Quenched free energy of a disordered directed polymer on three lanes

A directed path runs along three lanes, and at each step stays, with weight x, or moves to an adjacent lane. It then gains the weight u, v or w of the lane it is in. Steps are independently of type A with u = 2, B with u = 6 or C with u = 1, with probabilities 1/2, 1/4 and 1/4, and x = 2, v = 1 and w = 1 throughout. Bound γ = lim ⟨ln Z⟩/N = −βf per step.

Bounds are rounded outwards (lower ones down, upper ones up), as are the least and greatest ratios below. Gaps come from the printed numbers.

The state is the lane. From the old state (row) to the new (column), the transfer matrices are A = [4 1 0; 2 2 1; 0 1 2], B = [12 1 0; 6 2 1; 0 1 2] and C = [2 1 0; 1 2 1; 0 1 2].

By Jensen, averaging Z itself bounds γ from above: (1/2)A + (1/4)B + (1/4)C = [22 4 0; 11 8 4; 0 4 8]/4 has the characteristic polynomial 4λ³ − 38λ² + 89λ − 44 and top eigenvalue 6.1950, so γ ≤ 1.8238. Multiplying each type's matrix by some c > 0 only adds ⟨ln c⟩ to γ, but can improve this annealed bound (Morita). Annealing shifts the types' frequencies to 0.385, 0.499 and 0.116, and c = (5, 2, 8) counters that. It gives [20 5 0; 10 10 5; 0 5 10], with eigenvalue 24.0680, and subtracting (1/2) ln 5 + (1/4) ln 2 + (1/4) ln 8 leaves γ ≤ 1.6831. Such weights on runs of 2 and 3 steps give 1.68268 and 1.68262. From below, ln Z is convex in the entries' logarithms, so each entry may be replaced by its geometric mean: [4.4267 1 0; 2.2134 2 1; 0 1 2] has eigenvalue 5.1948, and γ ≥ 1.6476.

End the product of matrices with the column e = (3, 2, 1), which doesn't change γ. A step M after the k steps W multiplies Z by a weighted mean of the ratios of WMe's components to We's, whatever came earlier. So the mean logarithms of the least and greatest ratio bound γ.
k = 0: Ae = (14, 11, 4): 4 to 11/2; Be = (38, 23, 4): 4 to 38/3; Ce = (8, 8, 4): 8/3 to 4. So (3/4) ln 4 + (1/4) ln(8/3) ≤ γ ≤ (1/2) ln(11/2) + (1/4) ln(38/3) + (1/4) ln 4, or 1.284 ≤ γ ≤ 1.834.
k = 1: AAe = (67, 54, 19): 19/4 to 54/11; ABe = (175, 126, 31): 31/4 to 25/2; ACe = (40, 36, 16): 20/7 to 4; BAe = (179, 110, 19): 179/38 to 110/23; BBe = (479, 278, 31): 31/4 to 479/38; BCe = (104, 68, 16): 52/19 to 4; CAe = (39, 40, 19): 19/4 to 5; CBe = (99, 88, 31): 31/4 to 99/8; CCe = (24, 28, 16): 3 to 4. So 1.552 ≤ γ ≤ 1.773.
k = 2: AAAe = (322, 261, 92): 322/67 to 92/19; AABe = (826, 633, 188): 188/19 to 826/67; AACe = (196, 168, 68): 196/67 to 68/19; ABAe = (826, 597, 148): 118/25 to 148/31; ABBe = (2194, 1545, 340): 340/31 to 12.538; ABCe = (484, 360, 100): 484/175 to 100/31; ACAe = (196, 177, 78): 39/8 to 59/12; ACBe = (484, 405, 150): 75/8 to 121/10; ACCe = (124, 120, 60): 31/10 to 15/4; BAAe = (858, 529, 92): 858/179 to 92/19; BABe = (2226, 1333, 188): 188/19 to 12.436; BACe = (516, 328, 68): 516/179 to 68/19; BBAe = (2258, 1313, 148): 4.713 to 148/31; BBBe = (6026, 3461, 340): 340/31 to 12.581; BBCe = (1316, 776, 100): 2.747 to 100/31; BCAe = (508, 333, 78): 39/8 to 333/68; BCBe = (1276, 801, 150): 75/8 to 319/26; BCCe = (316, 216, 60): 79/26 to 15/4; CAAe = (188, 194, 92): 188/39 to 97/20; CABe = (476, 458, 188): 188/19 to 476/39; CACe = (116, 128, 68): 116/39 to 68/19; CBAe = (468, 418, 148): 52/11 to 148/31; CBBe = (1236, 1066, 340): 340/31 to 412/33; CBCe = (276, 256, 100): 92/33 to 100/31; CCAe = (118, 138, 78): 39/8 to 69/14; CCBe = (286, 306, 150): 75/8 to 143/12; CCCe = (76, 96, 60): 19/6 to 15/4. The unrounded ratios give 1.629 ≤ γ ≤ 1.732.

Gaps are relative to the plain annealed bound's excess over the last row's midpoint, 0.141.
k | sequences | γ ≥ | γ ≤ | gap | time
2 | 27 | 1.629 | 1.732 | 73% | <0.01 s
3 | 81 | 1.657 | 1.708 | 36% | <0.01 s
4 | 243 | 1.670 | 1.696 | 18% | <0.01 s
5 | 729 | 1.676 | 1.689 | 9.2% | <0.01 s
6 | 2,187 | 1.6796 | 1.6858 | 4.4% | 0.01 s
7 | 6,561 | 1.6811 | 1.6842 | 2.2% | 0.04 s
8 | 19,683 | 1.6818 | 1.6834 | 1.1% | 0.1 s
10 | 177,147 | 1.68241 | 1.68280 | 0.28% | 1 s

The periodic chain ABCA = [590 256 83; 424 202 84; 102 68 47] grows at 1.6701 per step, below γ. Long pure stretches, with eigenvalues 4.8136, 12.5726 and 2 + √2, give 1.7256, above γ.